A ground-state mean from energy bounds: the transverse-field Ising model on an open chain of six sites

Each site has a spin ½ with Pauli matrices X, Y, Z, and a string is a product of these. Enclose ⟨O⟩ in any ground state, for
  (a) H = 2Z₁Z₂ − 2Z₂Z₃ − 2Z₃Z₄ − 2Z₄Z₅ + 2Z₅Z₆ − 5X₁ − 4X₂ − X₃ − X₄ − 4X₅ − 5X₆
    O = −Z₁Z₂ + Z₂Z₃ + Z₃Z₄ + Z₄Z₅ − Z₅Z₆
  (b) H = −2Z₁Z₂ − 4Z₂Z₃ − 2Z₃Z₄ − 4Z₄Z₅ − 2Z₅Z₆ − 3X₁ − 5X₂ − 3X₃ − 3X₄ − 5X₅ − 3X₆
    O = X₁ + X₂ + X₃ + X₄ + X₅ + X₆

Bounds are rounded outwards (lower ones down, upper ones up). Percentages come from the rounded numbers as printed.

(a) For an upper bound, start from the state with X₁ = X₂ = X₃ = X₄ = X₅ = X₆ = 1. With c = cos θ and s = sin θ, U = exp(iθG/2) has U†PU = cP + i·sPG if P anticommutes with G. Apply U in turn for
  G = Z₃Y₄, c₁ = 21/29, s₁ = 20/29
  G = Z₄Y₅, c₂ = 12/13, s₂ = 5/13
  G = Y₂Z₃, c₃ = 12/13, s₃ = 5/13
  G = Y₁Z₂, c₄ = 40/41, s₄ = −9/41
Only products of the fixed strings have nonzero means in the starting state, so ⟨Z₁Z₂⟩ = s₄ = −9/41, ⟨Z₂Z₃⟩ = s₃ = 5/13, ⟨Z₃Z₄⟩ = s₁ = 20/29, ⟨Z₄Z₅⟩ = s₂ = 5/13, ⟨Z₅Z₆⟩ = 0, ⟨X₁⟩ = c₄ = 40/41, ⟨X₂⟩ = c₃c₄ = 480/533, ⟨X₃⟩ = c₁c₃ = 252/377, ⟨X₄⟩ = c₁c₂ = 252/377, ⟨X₅⟩ = c₂ = 12/13, ⟨X₆⟩ = 1. This gives ⟨H⟩ = 2·(−9/41) − 2·(5/13) − 2·(20/29) − 2·(5/13) − 5·(40/41) − 4·(480/533) − 252/377 − 252/377 − 4·(12/13) − 5 ≤ −21.8662.

If K = H + λO has ⟨K⟩ ≥ L in every state, then in a ground state λ⟨O⟩ is at least L minus the trial energy.

For λ = 1, K = Z₁Z₂ − Z₂Z₃ − Z₃Z₄ − Z₄Z₅ + Z₅Z₆ − 5X₁ − 4X₂ − X₃ − X₄ − 4X₅ − 5X₆. On any set of mutually anticommuting strings P, Σ⟨P⟩² ≤ 1, because the operator Σ⟨P⟩P has the mean Σ⟨P⟩² and squares to that same number. These inequalities can be added with weights. The weighted sets
  5 × {Z₁Z₂, X₁}
  4 × {Z₂Z₃, X₂}
  1 × {Z₃Z₄, X₃}
  1 × {Z₃Z₄, X₄}
  4 × {Z₄Z₅, X₅}
  5 × {Z₅Z₆, X₆}
add up to 5⟨Z₁Z₂⟩² + 4⟨Z₂Z₃⟩² + 2⟨Z₃Z₄⟩² + 4⟨Z₄Z₅⟩² + 5⟨Z₅Z₆⟩² + 5⟨X₁⟩² + 4⟨X₂⟩² + ⟨X₃⟩² + ⟨X₄⟩² + 4⟨X₅⟩² + 5⟨X₆⟩² ≤ 20. By Cauchy–Schwarz, with each squared coupling divided by its coefficient in that sum,
  ⟨K⟩² ≤ 20·(1/5 + 1/4 + 1/2 + 1/4 + 1/5 + 25/5 + 16/4 + 1 + 1 + 16/4 + 25/5) = 428,
so ⟨O⟩ ≥ (−√428 + 21.8662) ≥ 1.178.

For λ = −3/2, K = (7/2)Z₁Z₂ − (7/2)Z₂Z₃ − (7/2)Z₃Z₄ − (7/2)Z₄Z₅ + (7/2)Z₅Z₆ − 5X₁ − 4X₂ − X₃ − X₄ − 4X₅ − 5X₆. The weighted sets
  6 × {Z₁Z₂, X₁}
  5 × {Z₂Z₃, X₂}
  2 × {Z₃Z₄, X₃}
  2 × {Z₃Z₄, X₄}
  5 × {Z₄Z₅, X₅}
  6 × {Z₅Z₆, X₆}
add up to 6⟨Z₁Z₂⟩² + 5⟨Z₂Z₃⟩² + 4⟨Z₃Z₄⟩² + 5⟨Z₄Z₅⟩² + 6⟨Z₅Z₆⟩² + 6⟨X₁⟩² + 5⟨X₂⟩² + 2⟨X₃⟩² + 2⟨X₄⟩² + 5⟨X₅⟩² + 6⟨X₆⟩² ≤ 26. By Cauchy–Schwarz,
  ⟨K⟩² ≤ 26·((49/4)/6 + (49/4)/5 + (49/4)/4 + (49/4)/5 + (49/4)/6 + 25/6 + 16/5 + 1/2 + 1/2 + 16/5 + 25/6) = 86671/120,
so ⟨O⟩ ≤ (√(86671/120) − 21.8662)/(3/2) ≤ 3.340.

Hence 1.178 ≤ ⟨O⟩ ≤ 3.340, which is 22% of [−5, 5]. Numerically (uncertified) ⟨O⟩ ≈ 2.049.

(b) For an upper bound, start from the state with X₁ = X₂ = X₃ = X₄ = X₅ = X₆ = 1. Apply U in turn for
  G = Y₂Z₃, c₁ = 15/17, s₁ = 8/17
  G = Y₄Z₅, c₂ = 15/17, s₂ = 8/17
  G = Z₅Y₆, c₃ = 24/25, s₃ = 7/25
  G = Y₁Z₂, c₄ = 24/25, s₄ = 7/25
Then ⟨Z₁Z₂⟩ = s₄ = 7/25, ⟨Z₂Z₃⟩ = s₁ = 8/17, ⟨Z₃Z₄⟩ = 0, ⟨Z₄Z₅⟩ = s₂ = 8/17, ⟨Z₅Z₆⟩ = s₃ = 7/25, ⟨X₁⟩ = c₄ = 24/25, ⟨X₂⟩ = c₁c₄ = 72/85, ⟨X₃⟩ = c₁ = 15/17, ⟨X₄⟩ = c₂ = 15/17, ⟨X₅⟩ = c₂c₃ = 72/85, ⟨X₆⟩ = c₃ = 24/25. This gives ⟨H⟩ = −2·(7/25) − 4·(8/17) − 4·(8/17) − 2·(7/25) − 3·(24/25) − 5·(72/85) − 3·(15/17) − 3·(15/17) − 5·(72/85) − 3·(24/25) ≤ −24.4094.

For λ = 2, K = −2Z₁Z₂ − 4Z₂Z₃ − 2Z₃Z₄ − 4Z₄Z₅ − 2Z₅Z₆ − X₁ − 3X₂ − X₃ − X₄ − 3X₅ − X₆. The weighted sets
  3 × {Z₁Z₂, X₁}
  1 × {Z₁Z₂, X₂}
  7 × {Z₂Z₃, X₂}
  1 × {Z₂Z₃, X₃}
  2 × {Z₃Z₄, X₃}
  2 × {Z₃Z₄, X₄}
  1 × {Z₄Z₅, X₄}
  7 × {Z₄Z₅, X₅}
  1 × {Z₅Z₆, X₅}
  3 × {Z₅Z₆, X₆}
add up to 4⟨Z₁Z₂⟩² + 8⟨Z₂Z₃⟩² + 4⟨Z₃Z₄⟩² + 8⟨Z₄Z₅⟩² + 4⟨Z₅Z₆⟩² + 3⟨X₁⟩² + 8⟨X₂⟩² + 3⟨X₃⟩² + 3⟨X₄⟩² + 8⟨X₅⟩² + 3⟨X₆⟩² ≤ 28. By Cauchy–Schwarz,
  ⟨K⟩² ≤ 28·(4/4 + 16/8 + 4/4 + 16/8 + 4/4 + 1/3 + 9/8 + 1/3 + 1/3 + 9/8 + 1/3) = 889/3,
so ⟨O⟩ ≥ (−√(889/3) + 24.4094)/2 ≥ 3.597.

For λ = −4, K = −2Z₁Z₂ − 4Z₂Z₃ − 2Z₃Z₄ − 4Z₄Z₅ − 2Z₅Z₆ − 7X₁ − 9X₂ − 7X₃ − 7X₄ − 9X₅ − 7X₆. The weighted sets
  4 × {Z₁Z₂, X₁}
  5 × {Z₂Z₃, X₂}
  2 × {Z₂Z₃, X₃}
  2 × {Z₃Z₄, X₃}
  2 × {Z₃Z₄, X₄}
  2 × {Z₄Z₅, X₄}
  5 × {Z₄Z₅, X₅}
  4 × {Z₅Z₆, X₆}
add up to 4⟨Z₁Z₂⟩² + 7⟨Z₂Z₃⟩² + 4⟨Z₃Z₄⟩² + 7⟨Z₄Z₅⟩² + 4⟨Z₅Z₆⟩² + 4⟨X₁⟩² + 5⟨X₂⟩² + 4⟨X₃⟩² + 4⟨X₄⟩² + 5⟨X₅⟩² + 4⟨X₆⟩² ≤ 26. By Cauchy–Schwarz,
  ⟨K⟩² ≤ 26·(4/4 + 16/7 + 4/4 + 16/7 + 4/4 + 49/4 + 81/5 + 49/4 + 49/4 + 81/5 + 49/4) = 80964/35,
so ⟨O⟩ ≤ (√(80964/35) − 24.4094)/4 ≤ 5.922.

Hence 3.597 ≤ ⟨O⟩ ≤ 5.922, which is 19% of [−6, 6]. Numerically ⟨O⟩ ≈ 5.228.